Building the Kantorovich potential of four electrons on 8 sites of a square lattice

A finite lattice model has four electrons, at most one per site. The sites are A (0,0), B (1,0), C (2,0), D (0,1), E (1,1), F (2,1), G (2,2), H (3,2):

  A B C
  D E F
      G H

The softened Coulomb pair energy 300/√(r² + 9) is rounded to w = 95, 90, 83, 80, 73, 69, 64 at squared distances r² = 1, 2, 4, 5, 8, 10, 13. The mean occupations are ρ = A 0.45, B 0.4, C 0.3, D 0.65, E 0.55, F 0.45, G 0.65, H 0.55. A plan is a mixture of configurations (lists of occupied sites) with these means, and V is the least mean repulsion of any plan. No quantum state with these occupations has less.

The pair energies are
   B  C  D  E  F  G  H
A 95 83 95 90 80 73 64
B    95 90 95 90 80 73
C       80 90 95 83 80
D          95 83 80 69
E             95 90 80
F                95 90
G                   95

Given any potential u on the sites, call a configuration's repulsion minus its sum of u its net energy. If c is the lowest of the 70 net energies, averaging gives V ≥ c + Σ u_i ρ_i. Start from the Fermi–Amaldi potential, 3/4 of Σ_{j≠i} w_ij ρ_j, rounded: u = A 220, B 236, C 238, D 212, E 234, F 238, G 215, H 205. The lowest is ACEH, with c = 487 − 220 − 238 − 234 − 205 = −410, so V ≥ −410 + 890.9 = 480.9.

If every lowest configuration has at most k electrons in a set S, but ρ(S) > k, raising u on S by δ gains δ(ρ(S) − k), until a fuller configuration ties. Each step scans many sets for an S with a large gain. It lists the configurations that are lowest, then one that ties with them soonest and its present net energy. A site written twice counts double, and is raised by 2δ.
1. S = DEFG has ρ = 2.3 but gets 1 from ACEH. ACFG has 2 there, at 509 − 220 − 238 − 238 − 215 = −402, so δ = 8. Now u = (220, 236, 238, 220, 242, 246, 223, 205), c = −418, V ≥ 491.3.
2. S = DGH has ρ = 1.85 but gets 1 from ACEH, ACFG. ACDH has 2 there, at 471 − 220 − 238 − 220 − 205 = −412, so δ = 6. Now u = (220, 236, 238, 226, 242, 246, 229, 211), c = −424, V ≥ 496.4.
3. S = ABDEG has ρ = 2.7 but gets at most 2 from ACDH, ACEH, ACFG, BCDH, BDFH, CDFH. BCDG has 3 there, at 508 − 236 − 238 − 226 − 229 = −421, so δ = 3. Now u = (223, 239, 238, 229, 245, 246, 232, 211), c = −430, V ≥ 498.5.
4. S = ABDEGH has ρ = 3.25 but gets at most 3 from ACDH, ACEH, ACFG, BCDG, BCDH, BDFH. ABGH has 4 there, at 480 − 223 − 239 − 232 − 211 = −425, so δ = 5. Now u = (228, 244, 238, 234, 250, 246, 237, 216), c = −445, V ≥ 499.75.
5. S = EFGH has ρ = 2.2 but gets at most 2 from ABGH, ACDH, ACEH, BCDG, BCDH, BDFH. AEFH has 3 there, at 499 − 228 − 250 − 246 − 216 = −441, so δ = 4. Now u = (228, 244, 238, 234, 254, 250, 241, 220), c = −453, V ≥ 500.55.
6. S = DEG has ρ = 1.85 but gets 1 from ABGH, ACEH, AEFH, BDFH. ACEG has 2 there, at 509 − 228 − 238 − 254 − 241 = −452, so δ = 1. Now u = (228, 244, 238, 235, 255, 250, 242, 220), c = −454, V ≥ 501.4.
7. S = DEFG has ρ = 2.3 but gets at most 2 from ABGH, ACEG, ACEH, AEFH, BDFH, BDGH, CDEH. BDFG has 3 there, at 518 − 244 − 235 − 250 − 242 = −453, so δ = 1. Now u = (228, 244, 238, 236, 256, 251, 243, 220), c = −456, V ≥ 501.7.
8. S = AD has ρ = 1.1 but gets 1 from ACEG, AEFH, BDFG, BDFH, BDGH, CDEH. ADFH has 2 there, at 481 − 228 − 236 − 251 − 220 = −454, so δ = 2. Now u = (230, 244, 238, 238, 256, 251, 243, 220), c = −458, V ≥ 501.9.
9. S = ABDE has ρ = 2.05 but gets 2 from ACEG, ADFH, AEFH, BDFG, BDFH, BDGH, CDEH. BDEH has 3 there, at 502 − 244 − 238 − 256 − 220 = −456, so δ = 2. Now u = (232, 246, 238, 240, 258, 251, 243, 220), c = −462, V ≥ 502.
10. S = ADDEEFGGH has ρ = 5.15 but gets at most 5 from ACEG, ADFH, AEFH, BDEH, BDFG, BDFH, BDGH, CDEH. AEFG has 6 there, at 523 − 232 − 258 − 251 − 243 = −461, so δ = 1. Now u = (233, 246, 238, 242, 260, 252, 245, 221), c = −467, V ≥ 502.15.

The lowest configurations can now be mixed into ρ, and such a plan attains the bound:
probability | configuration | repulsion | sum of u
0.3 | BDFG | 90 + 90 + 80 + 83 + 80 + 95 = 518 | 985
0.15 | ACEG | 83 + 90 + 73 + 90 + 83 + 90 = 509 | 976
0.15 | AEGH | 90 + 73 + 64 + 90 + 80 + 95 = 492 | 959
0.15 | CDEH | 80 + 90 + 80 + 95 + 69 + 80 = 494 | 961
0.1 | ADFH | 95 + 80 + 64 + 83 + 69 + 90 = 481 | 948
0.05 | AEFH | 90 + 80 + 64 + 95 + 80 + 90 = 499 | 966
0.05 | BDEH | 90 + 95 + 73 + 95 + 69 + 80 = 502 | 969
0.05 | BDGH | 90 + 80 + 73 + 80 + 69 + 95 = 487 | 954
Hence V = 0.3·518 + 0.15·509 + 0.15·492 + 0.15·494 + 0.1·481 + 0.05·499 + 0.05·502 + 0.05·487 = 502.15, which is 91.65 below the mean field, Σ_{i<j} w_ij ρ_i ρ_j = 593.8. Relative to that 91.65, the gap was 23% initially, 6.3% after step 2, 1.7% after step 5, 0.27% after step 8 and 0.16% after step 9.